A ring of 19 squares around 1/4 of a flux quantum

· · · A · ·
· B C D E ·
· F ○ ○ G ·
H I ○ J K ·
L M N O P Q
· · R S · ·

A flux f = 1/4 threads the hole ○, and the lettered unit squares are field-free, with Neumann walls. Bound the lowest eigenvalue λ₁ of the continuum magnetic Laplacian.

Bounds, including those on the difference between two levels, are rounded outwards (lower ones down, upper ones up). Gaps and that difference come from the printed bounds.

For an upper bound, let ψ have constant modulus, and let its phase change only across the strips from the hole to the outside: C, F and G of length 1; AD, HI, JK and NR of length 2; JOS of length 3. They cross at right angles in J, and add like resistors, to Σ1/length = 16/3, so λ₁ ≤ (π/2)²/(19×16/3) ≤ 0.0244.

From below, split ψ into its means on the squares and a remainder, which costs at least π². That gives 1/λ₁ ≤ 1/a + 1/π², where a is the lowest level of the squares' graph Laplacian, with the phase π/2 on MN. Less 0.0121, that matrix has these Gaussian pivots:

square | neighbours | diagonal | pivot
A | D | 0.9879 | 0.988
B | C F | 1.9879 | 1.988
C | B D | 1.9879 | 1.485
D | A C E | 2.9879 | 1.302
E | D G | 1.9879 | 1.220
F | B I | 1.9879 | 1.171
G | E K | 1.9879 | 1.129
H | I L | 1.9879 | 1.988
I | F H M | 2.9879 | 1.601
J | K O | 1.9879 | 1.988
K | G J P | 2.9879 | 1.583
L | H M | 1.9879 | 1.325
M | I L N | 2.9879 | 1.047
N | M O R | 2.9879 | 2.033
O | J N P S | 3.9879 | 2.830
P | K O Q | 2.9879 | 1.722
Q | P | 0.9879 | 0.407
R | N S | 1.9879 | 1.330
S | O R | 1.9879 | 0.00068

All 19 are positive, so a > 0.0121 and λ₁ ≥ 0.0120. On Crouzeix–Raviart triangles of diameter h:

h | edges | Liu's bound | linear Ritz | gap/Ritz | time
1 | 130 | 0.0133 | 0.0173 | 23% | 10 ms
1/2 | 488 | 0.0143 | 0.0159 | 10% | 20 ms
1/4 | 1888 | 0.01476 | 0.01539 | 4.1% | 40 ms
1/8 | 7424 | 0.01494 | 0.01520 | 1.7% | 0.2 s

Given Liu's bound on a higher level, Lehmann–Goerisch with quartic elements encloses two.

f | graph bound | given | λ₁ | λ₂ | strips' bound
1/16 | 0.000771 | λ₃ ≥ 0.259 | 0.0009582 to 0.0009584 | 0.2064 to 0.2065 | 3π²/19456 ≤ 0.00153
1/8 | 0.00306 | λ₃ ≥ 0.282 | 0.003821 to 0.003822 | 0.1844 to 0.1846 | 3π²/4864 ≤ 0.00609
1/4 | 0.0120 | λ₃ ≥ 0.327 | 0.01506 to 0.01507 | 0.1409 to 0.1410 | 3π²/1216 ≤ 0.0244
3/8 | 0.0261 | λ₃ ≥ 0.363 | 0.03252 to 0.03253 | 0.1033 to 0.1034 | 27π²/4864 ≤ 0.0548
7/16 | 0.0335 | λ₃ ≥ 0.373 | 0.04176 to 0.04178 | 0.08897 to 0.08899 | 147π²/19456 ≤ 0.0746
1/2 | 0.0374 | λ₃ ≥ 0.377 | 0.04653 to 0.04654 | 0.08249 to 0.08251 | 3π²/304 ≤ 0.0974

At f = 1/2 they avoid crossing by 0.0359 to 0.0360, and the lower quartic state has these probabilities, in percent and uncertified:

  ·   ·   · 0.6   ·   ·
  · 0.7 0.1 0.6 1.9   ·
  · 2.3   ○   ○ 4.1   ·
5.6 5.0   ○ 7.7 6.9   ·
6.4 6.8 8.0 8.4 8.4 8.9
  ·   · 8.7 8.9   ·   ·